Critical couplings of the finite-range well (1 − √r)²/√r, from Birman–Schwinger traces

In the continuum in three dimensions, H = −∇² − g v(r) (ħ = 1, mass ½), with v(r) = (1 − √r)²/√r for r < 1 and v = 0 beyond. Bound states with ℓ = 3 appear at couplings g₁ < g₂ < …. Bound the first two from the sums Tₙ = Σⱼ gⱼ⁻ⁿ, then repeat for ℓ = 4 and for ℓ = 5.

Bounds are rounded outwards (lower ones down, upper ones up). Percentages come from the printed numbers.

At zero energy the radial function is r³f, with f″ + 8f′/r = −g v f and f(0) = 1. It joins 1/r⁴ at r = 1 when the Jost function D(g) = f(1) + f′(1)/7 vanishes. In f = Σ(−g)ⁿfₙ, with f₀ = 1, the step from v fₙ to fₙ₊₁ turns r^p into r^(p+2)/((p + 2)(p + 9)). With D = Σ(−g)ⁿdₙ, so that dₙ₊₁ = ∫₀¹ r v fₙ dr/7:

v f₀ = 1/√r − 2 + √r
f₁ = 4r^(3/2)/51 − r²/9 + 4r^(5/2)/95
d₁ = 2/21 − 1/7 + 2/35 = 1/105 ≈ 0.009523810
v f₁ = 4r/51 − 41r^(3/2)/153 + 4982r²/14535 − 167r^(5/2)/855 + 4r³/95
f₂ = 2r³/765 − 164r^(7/2)/22491 + 2491r⁴/319770 − 668r^(9/2)/176985 + r⁵/1425
d₂ = 4/1071 − 82/7497 + 2491/203490 − 334/53865 + 4/3325 = 2617/64099350 ≈ 0.00004082725
d₃ ≈ 1.058189×10⁻⁷, d₄ ≈ 1.878170×10⁻¹⁰, d₅ ≈ 2.449912×10⁻¹³, d₆ ≈ 2.459986×10⁻¹⁶

Decimals are shown rounded, and later steps use unrounded values. D is the determinant Π(1 − g/gⱼ) of a positive kernel, so T₁ = d₁, T₂ = d₁T₁ − 2d₂, and so on by Newton's identities:

T₂ = 1/11025 − 2617/32049675 = 58/6409935 ≈ 9.048454×10⁻⁶
T₃ = 58/673043175 − 2617/6730431750 + 25766921/81166763427750 ≈ 1.480138×10⁻⁸
T₄ ≈ 1.4096551×10⁻¹⁰ − 3.6942345×10⁻¹⁰ + 1.00779858×10⁻⁹ − 7.5126804×10⁻¹⁰ ≈ 2.807260×10⁻¹¹
T₅ ≈ 5.677834×10⁻¹⁴, T₆ ≈ 1.186890×10⁻¹⁶

Positivity means Tₙ^(−1/n) < g₁ < Tₙ₋₁/Tₙ. By Bonferroni's inequalities, the first zero of D cut off at order n is a lower bound for odd n and an upper one for even n. A validated node count gives 456.70 < g₁ < 456.71, and brackets give each printed bound's relative error, from the middle of that interval.

n | Tₙ^(−1/n) | Tₙ₋₁/Tₙ | zero at order n
1 | 105 (77%) | none | 105 (77%)
2 | 332 (27%) | 1053 (131%) | none
3 | 407 (11%) | 612 (34%) | 178 (61%)
4 | 434 (5.0%) | 528 (16%) | none
5 | 445 (2.6%) | 495 (8.4%) | 255 (44%)
6 | 451.0 (1.2%) | 479 (4.9%) | none

Four traces also define a 2×2 Ritz problem, (T₁ − gT₂)(T₃ − gT₄) = (T₂ − gT₃)², or g² − 3819.575g + 1691561 = 0. Its roots G₁ ≈ 511.314 and G₂ ≈ 3308.3 give g₁ ≤ 512, 1.3 times closer than T₃/T₄, and g₂ ≤ 3309. Taking G₂⁻⁴ ≈ 8.35×10⁻¹⁵ out of T₄ raises that trace's bound from 434.439 to g₁ ≥ 434.471, which removes 0.14% of its error. Taking G₁⁻⁴ ≈ 1.4630×10⁻¹¹ out of T₄ gives g₂ ≥ 522, which is 27% below the node count's g₂ ≈ 714.20.

For ℓ = 4, the divisor is (p + 2)(p + 11) and D = f(1) + f′(1)/9:
v f₀ = 1/√r − 2 + √r
f₁ = 4r^(3/2)/63 − r²/11 + 4r^(5/2)/115
d₁ = 2/27 − 1/9 + 2/45 = 1/135 ≈ 0.007407407
v f₁ = 4r/63 − 151r^(3/2)/693 + 22322r²/79695 − 203r^(5/2)/1265 + 4r³/115
f₂ = r³/567 − 604r^(7/2)/121275 + 11161r⁴/2072070 − 812r^(9/2)/307395 + 2r⁵/4025
d₂ = 4/1701 − 302/43659 + 11161/1434510 − 406/102465 + 4/5175 = 3809/150623550 ≈ 0.00002528821
d₃ ≈ 5.327976×10⁻⁸, d₄ ≈ 7.825636×10⁻¹¹
T₂ = 1/18225 − 3809/75311775 = 194/45187065 ≈ 4.293264×10⁻⁶
T₃ = 194/6100253775 − 3809/20334179250 + 29189/182614682250 ≈ 4.321163×10⁻⁹
T₄ ≈ 3.20086182×10⁻¹¹ − 1.085689630×10⁻¹⁰ + 3.946648980×10⁻¹⁰ − 3.130254425×10⁻¹⁰ ≈ 5.079111×10⁻¹²
Then g² − 6086.194g + 4332683 = 0, so 666 ≤ g₁ ≤ 824 and, from T₄, 766 ≤ g₂ ≤ 5263.

For ℓ = 5, the divisor is (p + 2)(p + 13) and D = f(1) + f′(1)/11:
v f₀ = 1/√r − 2 + √r
f₁ = 4r^(3/2)/75 − r²/13 + 4r^(5/2)/135
d₁ = 2/33 − 1/11 + 2/55 = 1/165 ≈ 0.006060606
v f₁ = 4r/75 − 179r^(3/2)/975 + 2078r²/8775 − 239r^(5/2)/1755 + 4r³/135
f₂ = 2r³/1575 − 716r^(7/2)/197925 + 1039r⁴/263250 − 956r^(9/2)/489645 + r⁵/2700
d₂ = 4/2475 − 358/75075 + 1039/193050 − 478/173745 + 4/7425 = 19/1105650 ≈ 0.00001718446
d₃ ≈ 3.047967×10⁻⁸, d₄ ≈ 3.814709×10⁻¹¹
T₂ = 1/27225 − 19/552825 = 158/66891825 ≈ 2.362023×10⁻⁶
T₃ = 158/11037151125 − 19/182432250 + 357419/3908823793875 ≈ 1.606052×10⁻⁹
T₄ ≈ 9.7336461×10⁻¹² − 4.05900861×10⁻¹¹ + 1.847252841×10⁻¹⁰ − 1.525883435×10⁻¹⁰ ≈ 1.280501×10⁻¹²
Then g² − 8911.391g + 9332391 = 0, so 940 ≤ g₁ ≤ 1213 and, from T₄, 1051 ≤ g₂ ≤ 7700.

In these two cases node counts give g₁ ≈ 716.49 and 1034.0, and g₂ ≈ 1030.3 and 1404.1, so g₂/g₁ goes from 1.56 to 1.44 and 1.36. Bargmann's 1/T₁ now falls short of g₁ by 81% and 84%, and T₂^(−1/2) by 33% and 37%. These intervals don't order the second ℓ = 3 level and the first ℓ = 5 level, which the node count puts at g ≈ 714.20 and 1034.0.